Two-electron density-matrix bounds for SiO⁻ at 2.7 Å, (11e, 8o)

The bond is stretched from 1.59 to 2.7 Å. H is the Coulomb Hamiltonian of 11 electrons in the 8 natural orbitals of a ²B₂ CASSCF/cc-pVDZ solution, with 6 inner orbitals (4 a₁, 1 b₁, 1 b₂) kept full. This finite model is defined by its integrals in double precision, and its lower bounds say nothing about the continuum.

Orbitals (C2v labels; main atomic weights):
1 (a₁): O 2sσ
2 (a₁): Si 3sσ
3 (b₂): O 2pπ
4 (a₁): σ; O 2p 71%, Si 3p 27%
5 (b₁): π; O 2p 57%, Si 3p 42%
6 (b₂): Si 3pπ
7 (b₁): π*; Si 3p 56%, O 2p 43%
8 (a₁): σ*; Si 3p 67%, O 2p 26%

The determinant Φ with occupations |22222100⟩ and unpaired spins up lies at −363.4735 hartree. E is H's lowest doublet eigenvalue, in millihartree (mEh) from there, and −E will be called the correlation energy. How closely does each positivity condition bound E, and what does it forbid?

Energy bounds are rounded outwards (lower ones down, upper ones up). The gaps and percentages that follow come from the printed numbers, and are rounded down where marked ≥.

⟨H⟩ is linear in the one- and two-electron density matrices (the moments), so its minimum under conditions that every state obeys is a lower bound, here certified in interval arithmetic. The minimizing moments are called the optimum. With annihilators a, occupations n = a†a and their total N, ⟨B†B⟩ ≥ 0 for any linear combination B of monomials aa (D), a†a† (Q) or a†a (G). For aaa (T1) or a†aa (T2), the three-electron terms cancel in ⟨B†B + BB†⟩ ≥ 0. With S_z = S = 1/2, the sum rules are ⟨X(N↑ − 6)⟩ = ⟨X(N↓ − 5)⟩ = ⟨XS₊⟩ = 0 for X = 1 or a†a. They fix 15 ↑↑, 30 ↑↓ and 10 ↓↓ electron pairs, and 1, 6 and 3 hole pairs. The 876 distinct moments fill blocks of these sizes.
operators | A₁ | A₂ | B₁ | B₂
D, Q, ΔS_z = 0 | 24 | 8 | 16 | 16
D, Q, ΔS_z = ±1 | 8 | 4 | 8 | 8
G, ΔS_z = 0 | 48 | 16 | 32 | 32
G, ΔS_z = ±1 | 24 | 8 | 16 | 16
T1, ΔS_z = ±1/2 | 64 | 48 | 56 | 56
T1, ΔS_z = ±3/2 | 12 | 16 | 14 | 14
T2, ΔS_z = ±1/2 | 224 | 144 | 184 | 184
T2, ΔS_z = ±3/2 | 64 | 48 | 56 | 56

H couples Φ by V = 193 mEh to a function with occupations |22220120⟩ that lies Δ = 118 above it, so those two alone reach about Δ/2 − √(V² + Δ²/4) = −143. Full CI (252 ²B₂ functions) gives a state Ψ with the leading weights |22222100⟩ 0.528, |22220120⟩ 0.199, |22221110⟩ 0.133, |22211111⟩ 0.043, |22202102⟩ 0.032, |22200122⟩ 0.021 and occupations 1.999, 1.995, 1.986, 1.805, 1.348, 1.013, 0.654, 0.199. With such a weight, Φ may lie well above the Hartree–Fock determinant, which would make relative gaps look smaller. Another doublet lies only about 6.2 mEh higher, so an optimum may resemble a mixture of states more than Ψ. Ψ proves E ≤ −218.83 and is numerically exact, so a lower bound's gap to that is its own slack. Among cheaper upper bounds, CISD (57 functions) gives −188, CISDT (152 functions) gives −202.5 and CISDTQ (234 functions) gives −217.92, with excitations counted by orbital occupations.

In the ladder, Pauli caps each spin orbital at one electron. An eigenvalue is the least value of a condition's mean square over B with coefficients of norm 1, and the last column has those below −10⁻⁵ of the next two conditions, at each optimum.
conditions | E ≥ | gap | gap over −E | seconds | eigenvalues
D | −11806 | 11587.17 | 5295% | 0.5 | Q −4.5, G −25
D+Pauli | −8567 | 8348.17 | 3815% | 0.4 | Q −1.0, G −8.5
DQ | −1097 | 878.17 | 401% | 0.6 | G −1.5, T1 −0.50
DG | −340.4 | 121.57 | 56% | 0.7 | Q −0.34, T1 −0.24
DQG | −236.17 | 17.34 | 7.9% | 1 | T1 −0.027, T2 −0.039
DQG+T1 | −233.65 | 14.82 | 6.8% | 1.6 | T2 −0.030
DQG+T2 | −223.22 | 4.39 | 2.0% | 8.6 | T1 −0.0028
DQG+T1+T2 | −223.16 | 4.33 | 2.0% | 10 | –

D alone lets orbital 1 [O 2sσ] hold 5.45 electrons, and Pauli closes 28% of the D gap.

The D+Pauli optimum violates Q, for example on orbitals 2 [Si 3sσ] and 6 [Si 3pπ]. For B = a†₂↓a†₆↑, B†B = (1−n₂↓)(1−n₆↑) = 1 − n₂↓ − n₆↑ + n₂↓n₆↑ has the rounded mean 0.000 in Ψ, but −0.919 in that optimum. In all, Q closes 89% of the D+Pauli gap. Imposing this inequality alone gives E ≥ −8476, or 1.2% of the gain from Q. All of Q on these 2 orbitals gives E ≥ −8261, or 4.1% of that gain.

The DQ optimum violates G, for example on orbitals 5 [π], 6 [Si 3pπ] and 7 [π*]. Take B₁ = a†₆↑a₇↓ and B₂ = a†₆↑a₅↓.
rounded mean of | Ψ | DQ
B₁†B₁ = (1−n₆↑)n₇↓ = n₇↓ − n₆↑n₇↓ | 0.004 | 0.044
B₂†B₂ = n₅↓(1−n₆↑) = n₅↓ − n₅↓n₆↑ | 0.007 | −0.001
B₁†B₂ = (1 − n₆↑)a†₇↓a₅↓ | −0.001 | 0.463
The last column's −0.001 for B₂ is already impossible, and the cross term makes it worse. For B = B₁ − B₂, ⟨B†B⟩ = 0.044 − 0.001 − 2×0.463 = −0.883, against 0.013 in Ψ. In all, G closes 98% of the DQ gap. Imposing this 2×2 block alone gains next to nothing. All of G on these 3 orbitals gives E ≥ −1091, or 0.7% of the gain from G.

The DG optimum violates Q, for example on orbital 3 [O 2pπ]. For B = a†₃↑a†₃↓, B†B = (1−n₃↑)(1−n₃↓) = 1 − n₃↑ − n₃↓ + n₃↑n₃↓ has the rounded mean 0.000 in Ψ, but −0.100 in that optimum. In all, Q closes 86% of the DG gap. Imposing this inequality alone gives E ≥ −333.6, or 6.5% of the gain from Q.

The DQG optimum violates T1, for example on orbitals 3 [O 2pπ] and 6 [Si 3pπ]. For B = a₆↓a₆↑a₃↓ (braces are anticommutators), {B†, B} = n₃↓n₆↑n₆↓ + (1−n₃↓)(1−n₆↑)(1−n₆↓) = 1 − n₃↓ − n₆↑ − n₆↓ + n₃↓n₆↑ + n₃↓n₆↓ + n₆↑n₆↓ has the mean 0.001 in Ψ, but −0.014 in that optimum. In all, T1 closes 15% of the DQG gap. Imposing this inequality alone gives E ≥ −236.03, or 5.6% of the gain from T1. All of T1 on these 2 orbitals gives E ≥ −235.96, or 8.3% of that gain.

The DQG optimum violates T2, for example on orbitals 5 [π], 6 [Si 3pπ] and 7 [π*]. For B = a†₆↑a₇↓a₅↓, {B†, B} = n₅↓(1−n₆↑)n₇↓ + (1−n₅↓)n₆↑(1−n₇↓) = n₆↑ − n₅↓n₆↑ + n₅↓n₇↓ − n₆↑n₇↓ has the mean 0.015 in Ψ, but −0.017 in that optimum. In all, T2 closes 75% of the DQG gap. Imposing this inequality alone gives E ≥ −236.06, or 0.8% of the gain from T2. All of T2 on these 3 orbitals gives E ≥ −236.06, or 0.8% of that gain.

The DQG+T1 optimum violates T2, for example on orbitals 2 [Si 3sσ], 3 [O 2pπ], 4 [σ] and 6 [Si 3pπ]. Take B₁ = a†₄↓a₃↓a₂↑ and B₂ = a†₂↓a₆↓a₂↑.
rounded mean of | Ψ | DQG+T1
{B₁†, B₁} = n₂↑n₃↓(1−n₄↓) + (1−n₂↑)(1−n₃↓)n₄↓ = n₄↓ + n₂↑n₃↓ − n₂↑n₄↓ − n₃↓n₄↓ | 0.0969 | 0.1070
{B₂†, B₂} = n₂↑(1−n₂↓)n₆↓ + (1−n₂↑)n₂↓(1−n₆↓) | 0.0004 | −0.0007
{B₁†, B₂} = −[n₂↑ + (1−n₂↑)]a†₂↓a†₃↓a₆↓a₄↓ = −a†₂↓a†₃↓a₆↓a₄↓ | 0.0004 | 0.0155
The last column's −0.0007 for B₂ is already impossible, and the cross term makes it worse. For B = B₁ − 5B₂, ⟨B†B + BB†⟩ = 0.1070 − 25×0.0007 − 10×0.0155 = −0.0655, against 0.1029 in Ψ. In all, T2 closes 71% of the DQG+T1 gap. Imposing this 2×2 block alone gives E ≥ −233.62, or 0.3% of the gain from T2. All of T2 on these 4 orbitals gives E ≥ −233.43, or 2.1% of that gain.

The optima's moments, here and above, are uncertified. In this selection, n with no arrow counts both spins, and S is an orbital's spin.
rounded mean of | Ψ | DQG+T1+T2 | DQG+T1 | DQG | DQ
n₁ | 1.999 | 1.999 | 1.999 | 1.999 | 1.997
n₂ | 1.995 | 1.993 | 1.984 | 1.985 | 1.915
n₃ | 1.986 | 1.912 | 1.890 | 1.843 | 1.493
n₄ | 1.805 | 1.765 | 1.778 | 1.781 | 1.338
n₅ | 1.348 | 1.433 | 1.457 | 1.469 | 1.055
n₆ | 1.013 | 1.005 | 1.015 | 0.995 | 1.005
n₇ | 0.654 | 0.656 | 0.647 | 0.699 | 0.968
n₈ | 0.199 | 0.237 | 0.231 | 0.229 | 1.228
a†₇↑a†₇↓a₅↓a₅↑ | −0.359 | −0.306 | −0.311 | −0.301 | −0.053
a†₈↑a†₈↓a₄↓a₄↑ | −0.234 | −0.229 | −0.248 | −0.254 | −0.100
a†₈↑a†₈↓a₂↓a₂↑ | −0.034 | −0.035 | −0.062 | −0.064 | −0.004
S₅·S₆ | −0.078 | −0.051 | −0.041 | −0.047 | −0.421
S₆·S₇ | −0.058 | −0.042 | −0.050 | −0.046 | −0.262

So −223.16 ≤ E ≤ −218.83. CISD provably holds at least 188/236.17 ≥ 79.6% of the correlation energy by DQG, and 188/223.16 ≥ 84.2% by DQG+T1+T2.